Euler–Rayleigh sums for a confined well in three dimensions

(a) A particle in three dimensions is kept in r < 1, with ∂ψ/∂n = −2ψ at r = 1. It has H = p² − λv, with ħ = 1 and v = 4 − r. Enclose the coupling λ₁ above which it has a negative level. Also bound the next such coupling λ₂ with the same symmetry.
(b) As in (a), with v = 4 − r².
(c) As in (a), with v = 4 − r³.

Bounds are rounded outwards (lower ones down, upper ones up). Gaps and percentages come from the rounded numbers as printed.

(a) The lowest state f is radial. Here ∇²f = f″ + 2f′/r, with weight r². The wall sets f′(1) = −2f(1). The regular solution of −∇²f = λvf is Σ(−λ)ᵏfₖ, with f₀ = 1, and each rⁿ in vfₖ puts rⁿ⁺²/((n + 2)(n + 3)) into fₖ₊₁. With cₖ = fₖ(1) + fₖ′(1)/2, Σ(−λ)ᵏcₖ is entire of order ½ and equals Π(1 − λ/λⱼ). Newton's identities give sₖ = Σλⱼ⁻ᵏ, and sₖ^(−1/k) < λ₁ < sₖ₋₁/sₖ.

Order 1:
  f₁ = 2r²/3 − r³/12
  c₁ = 4/3 − 5/24 = 9/8
  s₁ = c₁ = 9/8
so λ₁ ≥ 0.888.

Order 2:
  f₂ = 2r⁴/15 − r⁵/30 + r⁶/504
  c₂ = 2/5 − 7/60 + 1/126 = 367/1260
  s₂ = c₁s₁ − 2c₂ = 81/64 − 367/630 = 13771/20160
so λ₁ ≥ 1.209 and λ₁ ≤ 1.647.

Order 3:
  f₃ = 4r⁶/315 − r⁷/210 + 13r⁸/22680 − r⁹/45360
  c₃ = 16/315 − 3/140 + 13/4536 − 11/90720 = 971/30240
  s₃ = c₁s₂ − c₂s₁ + 3c₃ = 13771/17920 − 367/1120 + 971/10080 = 86627/161280
so λ₁ ≥ 1.2302 and λ₁ ≤ 1.2718.

So 1.2302 ≤ λ₁ ≤ 1.2718, a gap of 3.4% of λ₁ itself. Numerically (uncertified) λ₁ ≈ 1.23259. On the same scale the lower bounds 0.8880, 1.2090 and 1.2302 miss it by 28%, 1.9% and 0.19%, and the upper bounds 1.6470 and 1.2718 by 34% and 3.2%.

Removing the first term from s₂, which works best, gives λ₂ ≥ (13771/20160 − 1/1.2718²)^(−1/2) ≥ 3.9, against about 6.99 (uncertified).

(b) Order 1:
  f₁ = 2r²/3 − r⁴/20
  c₁ = 4/3 − 3/20 = 71/60
  s₁ = c₁ = 71/60
so λ₁ ≥ 0.845.

Order 2:
  f₂ = 2r⁴/15 − 13r⁶/630 + r⁸/1440
  c₂ = 2/5 − 26/315 + 1/288 = 647/2016
  s₂ = c₁s₁ − 2c₂ = 5041/3600 − 647/1008 = 2389/3150
so λ₁ ≥ 1.148 and λ₁ ≤ 1.561.

Order 3:
  f₃ = 4r⁶/315 − 17r⁸/5670 + 59r¹⁰/277200 − r¹²/224640
  c₃ = 16/315 − 17/1134 + 59/46200 − 7/224640 = 9612539/259459200
  s₃ = c₁s₂ − c₂s₁ + 3c₃ = 169619/189000 − 45937/120960 + 9612539/86486400 = 5665129/9009000
so λ₁ ≥ 1.1672 and λ₁ ≤ 1.2061.

So 1.1672 ≤ λ₁ ≤ 1.2061, a gap of 3.3% of λ₁ itself. Numerically (uncertified) λ₁ ≈ 1.16944. On the same scale the lower bounds 0.8450, 1.1480 and 1.1672 miss it by 28%, 1.8% and 0.19%, and the upper bounds 1.5610 and 1.2061 by 33% and 3.1%.

Removing the first term from s₂, which works best, gives λ₂ ≥ (2389/3150 − 1/1.2061²)^(−1/2) ≥ 3.7, against about 6.69 (uncertified).

(c) Order 1:
  f₁ = 2r²/3 − r⁵/30
  c₁ = 4/3 − 7/60 = 73/60
  s₁ = c₁ = 73/60
so λ₁ ≥ 0.821.

Order 2:
  f₂ = 2r⁴/15 − r⁷/70 + r¹⁰/3300
  c₂ = 2/5 − 9/140 + 1/550 = 2599/7700
  s₂ = c₁s₁ − 2c₂ = 5329/3600 − 2599/3850 = 44641/55440
so λ₁ ≥ 1.114 and λ₁ ≤ 1.511.

Order 3:
  f₃ = 4r⁶/315 − 2r⁹/945 + 179r¹²/1801800 − r¹⁵/792000
  c₃ = 16/315 − 11/945 + 179/257400 − 17/1584000 = 17227279/432432000
  s₃ = c₁s₂ − c₂s₁ + 3c₃ = 3258793/3326400 − 189727/462000 + 17227279/144144000 = 59548091/86486400
so λ₁ ≥ 1.1324 and λ₁ ≤ 1.1695.

So 1.1324 ≤ λ₁ ≤ 1.1695, a gap of 3.3% of λ₁ itself. Numerically (uncertified) λ₁ ≈ 1.13456. On the same scale the lower bounds 0.8210, 1.1140 and 1.1324 miss it by 28%, 1.8% and 0.19%, and the upper bounds 1.5110 and 1.1695 by 33% and 3.1%.

Removing the first term from s₂, which works best, gives λ₂ ≥ (44641/55440 − 1/1.1695²)^(−1/2) ≥ 3.6, against about 6.55 (uncertified).